Quantum Max Cut on a graph with 7 vertices and 13 edges

On 7 qubits, hᵢⱼ = (1 − SWAPᵢⱼ)/2 projects on a singlet. Bound the top eigenvalue λ of Σ hᵢⱼ over the 13 edges 1–2, 1–6, 2–3, 2–5, 2–6, 2–7, 3–4, 3–5, 4–5, 4–6, 5–6, 5–7, 6–7.

Bounds are rounded outwards (lower ones down, upper ones up). Percentages come from the printed bounds, and the share of λ that the matching achieves is rounded down.

Any state's score bounds λ from below. A maximum cut, {1,3,6,7} | {2,4,5}, misses 1–6, 2–5, 4–5, 6–7, and scores 9/2 as a product state. Singlets on the matching 2–7, 3–4, 5–6 leave 1/4 on the other edges, and score 3 + 10/4 = 5.5.

From above, a star of d edges has Σh ≤ (d+1)/2, so the positive parts of 2⟨h⟩ − 1 form a fractional matching. Its dual, yᵢ + yⱼ ≥ 1 with y = 1/2 on every vertex, gives λ ≤ (13 + 3.5)/2 = 8.25.

Squares of Hermitian operators are nonnegative, and expand by h² = h and {hᵢⱼ, hᵢₖ} = (hᵢⱼ + hᵢₖ − hⱼₖ)/2. Images are under (2 6)(3 4).
  (10 − 4(h₁₂ + h₂₇) − 5h₂₃ − 3h₂₅ − 2h₂₆)² = 100 − 36(h₁₂ + h₂₇) − 42.5h₂₃ − 28.5h₂₅ − 20h₂₆ − 10(h₁₃ + h₃₇) − 6(h₁₅ + h₅₇) − 4(h₁₆ + h₆₇) − 8h₁₇ − 7.5h₃₅ − 5h₃₆ − 3h₅₆, weight 1, 2 images
  (5 − 3(h₂₃ + h₃₅) − 2h₃₄)² = 25 − 13.5(h₂₃ + h₃₅) − 10h₃₄ − 3(h₂₄ + h₄₅) − 4.5h₂₅, weight 2, 2 images
  (3 − 2(h₁₂ + h₁₆ + h₂₆))² = 9 − 6(h₁₂ + h₁₆ + h₂₆), weight 5
  (3 − 2(h₂₅ + h₂₇ + h₅₇))² = 9 − 6(h₂₅ + h₂₇ + h₅₇), weight 5, 2 images
  (3 − 2(h₃₄ + h₃₅ + h₄₅))² = 9 − 6(h₃₄ + h₃₅ + h₄₅), weight 5
The weighted sum is ≥ 0, with constant 2×100 + 2×2×25 + 5×9 + 2×5×9 + 5×9 = 480. Dropping non-edges, each coefficient of −h should reach 70:
  1–2, 1–6: 36 + 4 + 5×6 = 70
  2–3, 4–6: 42.5 + 2×13.5 = 69.5, short by 0.5 each
  2–5, 5–6: 28.5 + 3 + 2×4.5 + 5×6 = 70.5
  2–6: 2×20 + 5×6 = 70
  2–7, 6–7: 36 + 4 + 5×6 = 70
  3–4: 2×2×10 + 5×6 = 70
  3–5, 4–5: 7.5 + 2×13.5 + 2×3 + 5×6 = 70.5
  5–7: 2×6 + 2×5×6 = 72
Since h ≤ 1, λ ≤ (480 + 1)/70 < 6.8715.

Diagonalization certifies 6.28392 ≤ λ ≤ 6.28393. Measured from the lower end, the stars are 31% off and these squares 9.4%. At level k of a hierarchy, a semidefinite program finds the best sum of squares of degree-k polynomials in Paulis or swaps:
  Pauli level 1 (13 moments): λ ≤ 7.8449, 25% off
  swap level 1 (70 moments): λ ≤ 6.3953, 1.8% off
  Pauli level 2 (70 moments): λ ≤ 6.3335, 0.79% off
  swap level 2 (127 moments, 0.9 s): λ ≤ 6.28393, <0.001% off

Uncertified ⟨h⟩ at swap level 1 (in brackets, the top eigenstate), for one edge of each symmetry class: 0.56 (0.49) on 1–2, 0.71 (0.77) on 2–3, 0.20 (0.13) on 2–5, 0.31 (0.39) on 2–6, 0.48 (0.47) on 2–7, 0.54 (0.39) on 3–4, 0.46 (0.49) on 3–5, 0.75 (0.81) on 5–7. The relaxation puts 7.662 on the 21 pairs within {1…7}, where a total spin ≥ 1/2 allows (7 − 1)(7 + 3)/8 = 7.5. That constraint alone gives 6.3586, closing 33% of the gap.

Total spin 7/2 scores 0. For each lower total spin S, the top eigenvalue, and its bound from swap level 1 with ⟨hS²⟩ = S(S+1)⟨h⟩ imposed:
  S = 5/2, irrep [6,1], dimension 7 − 1 = 6: x/2 ≈ 3.207, where x² − 10x + 23 = 0; bound 3.208
  S = 3/2, irrep [5,2], dimension 21 − 7 = 14: 5.301; bound 5.326
  S = 1/2, irrep [4,3], dimension 35 − 21 = 14: 6.284; bound 6.348
Only S = 1/2 has a bound reaching λ.

By the printed squares alone, the matching achieves 5.5/6.8715 ≥ 80.0% of λ.